Bounds on the spread of a 8a₁ hole in dichlorocarbene

Dichlorocarbene, CCl₂, lies in the yz plane, with z pointing from C along the bisector of its two equal bonds. It has C–Cl = 1.74 Å and ∠ClCCl = 109°. Ĥ is the Coulomb Hamiltonian of 10 electrons (30 more are frozen) in 9 orbitals: 8a₁² 2b₁² 2a₂² 7b₂² 9a₁² of Hartree–Fock (RHF) in cc-pVDZ, and the span of their 4 most occupied MP2 natural virtuals. Its rounded integrals define a finite-basis problem, not the continuum one. Energies are in eV, with totals counted from E(RHF) = −956.763 Eh. The Fock levels are 8a₁ −15.77 (74% on Cl), 2b₁ −15.01 (85% on Cl), 2a₂ −13.21 (100% on Cl), 7b₂ −12.78 (100% on Cl), 9a₁ −11.04 (54% on C), 3b₁ 2.97 (82% on C), 10a₁ 10.12, 8b₂ 10.41 and 11a₁ 23.02. Percentages are uncertified weights of orbitals on sets of like atoms and, below, of vectors in excitations i → a of the RHF determinant (only the largest are listed).

ψ is the lowest of 1380 ¹A₁ states (in C₂v). An electron is suddenly removed from 8a₁. Bound the probability F(t) that the ion is left less than t above ψ, from k Lanczos steps on the normalized hole state. Their diagonal and off-diagonal elements a_k and b_k are fixed by its first 2k energy moments (ψ comes from an untimed, verified diagonalization). Bounds are rounded outwards. Widths are taken from the printed bounds; other table entries, intermediate steps and diagnostics use unrounded values.

The 8a₁ spin orbital has occupation 0.9955, and its hole spreads over 2224 ²A₁ states with mean a₁ = 15.917, against Koopmans' 15.77. The variance, b₁² = 3.801², is 27% 2a₂ 7b₂ → 3b₁, 21% 7b₂ 9a₁ → 8b₂ and 13% 2b₁ 9a₁ → 3b₁. By Cantelli, F(12) ≤ 3.801²/(3.801² + 3.917²) < 0.486 and F(24) ≥ 8.083²/(3.801² + 8.083²) ≈ 0.818.

With a₂ = 29.348 and b₂ = 8.452, the orthonormal polynomials at t = 18 are p₁ = 2.083/3.801 = 0.5480 and p₂ = (−11.348×0.5480 − 3.801)/8.452 = −1.1855. So a line at 18 can hold at most 1/(1 + 0.5480² + 1.1855²) ≈ 0.370. It does so when the Lanczos matrix is extended to 3×3 with the diagonal element 18 − 8.452×0.5480/(−1.1855) ≈ 21.9, which gives the rounded weights 0.6039 at 13.8, 0.3695 at 18 and 0.0266 at 35.4. By the Chebyshev–Markov–Stieltjes inequalities, its weight below t, without and with that line, encloses the true one: F(18) is in [0.603, 0.974]. No gap is needed.

The chain goes on with (a, b) = (43.5, 14.6), (53.2, 19.9), …, and 32 steps take 200 ms. The table bounds F(t), and its last row the most that any cell of a fine partition of the energy axis can hold:
t | k = 1 | k = 2 | k = 4 | k = 8 | k = 16 | k = 32
12 | [0, 0.486] | [0, 0.207] | [0, 0.027] | [0, 0.004] | [0, 0.001] | [0, 0.001]
14 | [0, 0.798] | [0, 0.680] | [0, 0.363] | [0, 0.126] | [0, 0.008] | [0, 0.001]
15 | [0, 0.946] | [0, 0.944] | [0.114, 0.910] | [0.437, 0.890] | [0.844, 0.879] | [0.877, 0.878]
16 | [0, 1] | [0.155, 0.966] | [0.650, 0.915] | [0.800, 0.895] | [0.874, 0.880] | [0.877, 0.878]
17 | [0.075, 1] | [0.424, 0.971] | [0.784, 0.919] | [0.843, 0.900] | [0.876, 0.880] | [0.877, 0.878]
18 | [0.230, 1] | [0.603, 0.974] | [0.829, 0.924] | [0.857, 0.907] | [0.876, 0.883] | [0.877, 0.878]
20 | [0.535, 1] | [0.772, 0.980] | [0.862, 0.938] | [0.870, 0.926] | [0.877, 0.904] | [0.881, 0.890]
24 | [0.818, 1] | [0.876, 0.992] | [0.885, 0.984] | [0.893, 0.976] | [0.914, 0.958] | [0.928, 0.946]
any one line | ≤ 1 | ≤ 0.96 | ≤ 0.91 | ≤ 0.89 | ≤ 0.88 | ≤ 0.88

Diagonalization (uncertified) finds the main lines 0.88 at 14.64 (85% 8a₁ hole), 0.030 at 21.06 (44% 2a₂ 7b₂ → 3b₁), 0.020 at 22.83 (36% 7b₂ 9a₁ → 8b₂) and 0.015 at 26.61 (24% 8a₁ 2b₁ → 3b₁). By k = 32, at least 12% of the 8a₁ hole is provably outside its strongest line.

For each hole, the same bounds on F at a window's two ends bound the weight in it:
hole | occupation | a₁ | b₁ | k | heaviest Ritz line | window | weight in it
8a₁ | 0.996 | 15.92 | 3.80 | 32 | 0.877 at 14.64 | 13 to 17 | [0.876, 0.877]
2b₁ | 0.991 | 15.24 | 3.32 | 32 | 0.915 at 14.36 | 12 to 16 | [0.921, 0.922]
2a₂ | 0.994 | 13.34 | 3.59 | 32 | 0.954 at 12.60 | 11 to 15 | [0.954, 0.955]
7b₂ | 0.996 | 13.00 | 3.71 | 32 | 0.951 at 12.22 | 10 to 14 | [0.950, 0.951]
9a₁ | 0.986 | 11.31 | 3.60 | 32 | 0.955 at 10.59 | 9 to 13 | [0.955, 0.956]